The dipole moment μ_z of tropone from density matrices under an energy cap

Tropone, C₇H₆O, is the planar ring C(O)–CH–CH–CH–CH–CH–CH, numbered 1 to 7 in that order, with O8 on C1. The ring atoms lie on a circle in the yz plane, with z pointing from its centre to C1 and numbers increasing from +z towards +y, and outside bonds are radial. Its bonds, and their symmetric copies, are C1–C2 = 1.47, C2–C3 = 1.37, C3–C4 = 1.43, C4–C5 = 1.37, C1–O8 = 1.24 and C–H = 1.09 Å. Ĥ is the Coulomb Hamiltonian of 8 π electrons (48 more are frozen) in 8 orbitals: π₁² π₂² π₃² π₄² of Hartree–Fock (RHF) in cc-pVDZ, and the 4 virtual π combinations closest to the STO-3G space. Its rounded integrals define a finite-basis problem, not the continuum one. Energies are in mEh, with totals counted from E(RHF) = −343.411 Eh. The Fock levels are π₁ −544 (31% on C1), π₂ −470 (24% each on C4 and C5), π₃ −402 (27% each on C3 and C6), π₄ −313, π₅ 132 (23% each on C2 and C7), π₆ 164 (27% on C1), π₇ 397 (26% each on C4 and C5) and π₈ 412 (34% on C1). Percentages are uncertified weights of orbitals on atoms and, below, of vectors in excitations i → a of the RHF determinant (only the largest are listed).

ψ is the lowest of 900 ¹A₁ states (in C₂v), and A is the dipole moment μ_z, Σqz over all charges q, about the centre of nuclear charge (in D). Operators are projected on these states. Enclose ⟨A⟩ in ψ by semidefinite programs over the 583 elements of the one- and two-electron density matrices, given the electron number N, the spin S and an upper bound U on the energy. Bounds are rounded outwards. Widths are taken from the printed bounds; other table entries, intermediate steps and diagnostics use unrounded values.

The one-electron matrix of A has the rounded eigenvalues −12.02, −6.27, −2.98, −2.87, 3.34, 3.36, 8.8, 8.84, and the frozen electrons add −0.57. Filling the unrounded ones from either end with 4 pairs gives A₋ = −48.9 ≤ A ≤ A₊ = 48.2. Shell by shell, RHF gives −0.571 (frozen electrons) − 2×4.986 (π₁) + 2×1.463 (π₂) + 2×1.198 (π₃) + 2×0.221 (π₄) ≈ −4.78. Every state has ⟨O†O⟩ ≥ 0 for O ~ aa (D), a†a† (Q) and a†a (G), and ⟨O†O + OO†⟩ ≥ 0 for aaa (T1) and a†aa (T2). For O ~ a†a that keep its spin and spatial symmetry, the eigenstate ψ also obeys 13 Brillouin equations ⟨[Ĥ, O]⟩ = 0 (B) and, being the lowest, stability, ⟨[O†, [Ĥ, O]]⟩ ≥ 0 (St). So ⟨A⟩ lies between the extremes of A over all density matrices that pass these tests and have ⟨Ĥ⟩ ≤ U; no gap is needed. With U = −100.50, from full CI, verified dual solutions give these intervals, whose widths are in units of 1.03, the distance from RHF's −4.78 to the uncertified true −3.75:
conditions | largest block | seconds | energy ≥ | ⟨A⟩ | width
D and occupations ≤ 2 | 21 | 0.58 | −2212 | [−39.7, 38.6] | 76
DQ | 21 | 0.44 | −977 | [−19.0, 12.2] | 30
DQG | 34 | 0.94 | −115 | [−6.8, −1.1] | 5.5
DQG + B | 34 | 1.3 | −115 | [−5.2, −2.6] | 2.5
DQG + T1 + T2 | 260 | 35 | −100.99 | [−4.3, −3.2] | 1.1
DQG + T1 + T2 + B | 260 | 34 | −100.99 | [−3.96, −3.56] | 0.39

B removes 54% of the DQG width. It cannot raise the energy bound, since the relaxed set is closed under orbital rotations. T1 and T2 take the distance from that bound to U from 14.5 to 0.49, for which a square-root law predicts a width of 5.7×√(0.49/14.5) ≈ 1.0; it is 1.1. Keeping occupations between 0 and 2, DQG + B gives [−6.0, −2.2] without D, [−5.9, −2.3] without Q and [−17.9, 10.9] without G.

On states of this N and S, with the squares O†O sorted by O's spin, the DQG certificates read, with rounded multipliers, A + 6.8 ⪰ 0.104(U − Ĥ) + squares, whose mean in ψ includes 41% from singlet G, 20% from singlet D and 19% from triplet G; and −1.1 − A ⪰ 0.0980(U − Ĥ) + squares, whose mean in ψ includes 44% from singlet G, 21% from singlet D and 16% from triplet G. DQG's extreme one-electron density matrices (uncertified) differ most in:
element | of A | at the minimum | in ψ | at the maximum
π₄–π₆ | 4.73 | −0.161 | 0.082 | 0.195
π₃–π₅ | 3.6 | −0.077 | −0.027 | 0.105
π₆ | −2.14 | 0.097 | 0.093 | 0.149
π₁–π₆ | 0.73 | 0.023 | 0.021 | 0.073
The minimum has |⟨[Ĥ, O]⟩| = 170 for the rotation of π₄ into π₆, and a violated doublet T2 condition, led by a†(π₅) a(π₄) a(π₆). The maximum has |⟨[Ĥ, O]⟩| = 160 for the rotation of π₄ into π₆, and a violated doublet T2 condition, led by a†(π₄) a(π₁) a(π₅).

Looser caps give these intervals, beside the extremes over genuine states under the same cap:
cap U | all ¹A₁ states (uncertified) | DQG | DQG + B | DQG + B + St
none | – | [−48.9, 48.2] | [−46.9, 46.5] | [−26.1, 24.2]
0 (RHF) | [−11.7, 3.4] | [−12.4, 4.0] | [−8.5, 0.4] | [−8.5, 0.4]
−91.3 (CISD) | [−6.0, −1.6] | [−7.6, −0.3] | [−5.6, −2.2] | [−5.6, −2.2]
−100.50 (full CI) | [−3.787, −3.719] | [−6.8, −1.1] | [−5.2, −2.6] | [−5.2, −2.6]

Under the RHF and CISD caps, DQG + B gives a narrower interval than perfect knowledge of which density matrices belong to states would. With no cap, B and St leave 52% of DQG's interval, and B alone 96%. The RHF value, −4.7801, is first excluded by DQG + T1 + T2, and DQG + T1 + T2 + B proves that correlation in this space raises ⟨A⟩ by 0.82 to 1.23 D. ⟨A⟩ is negative, as DQG is the first to prove.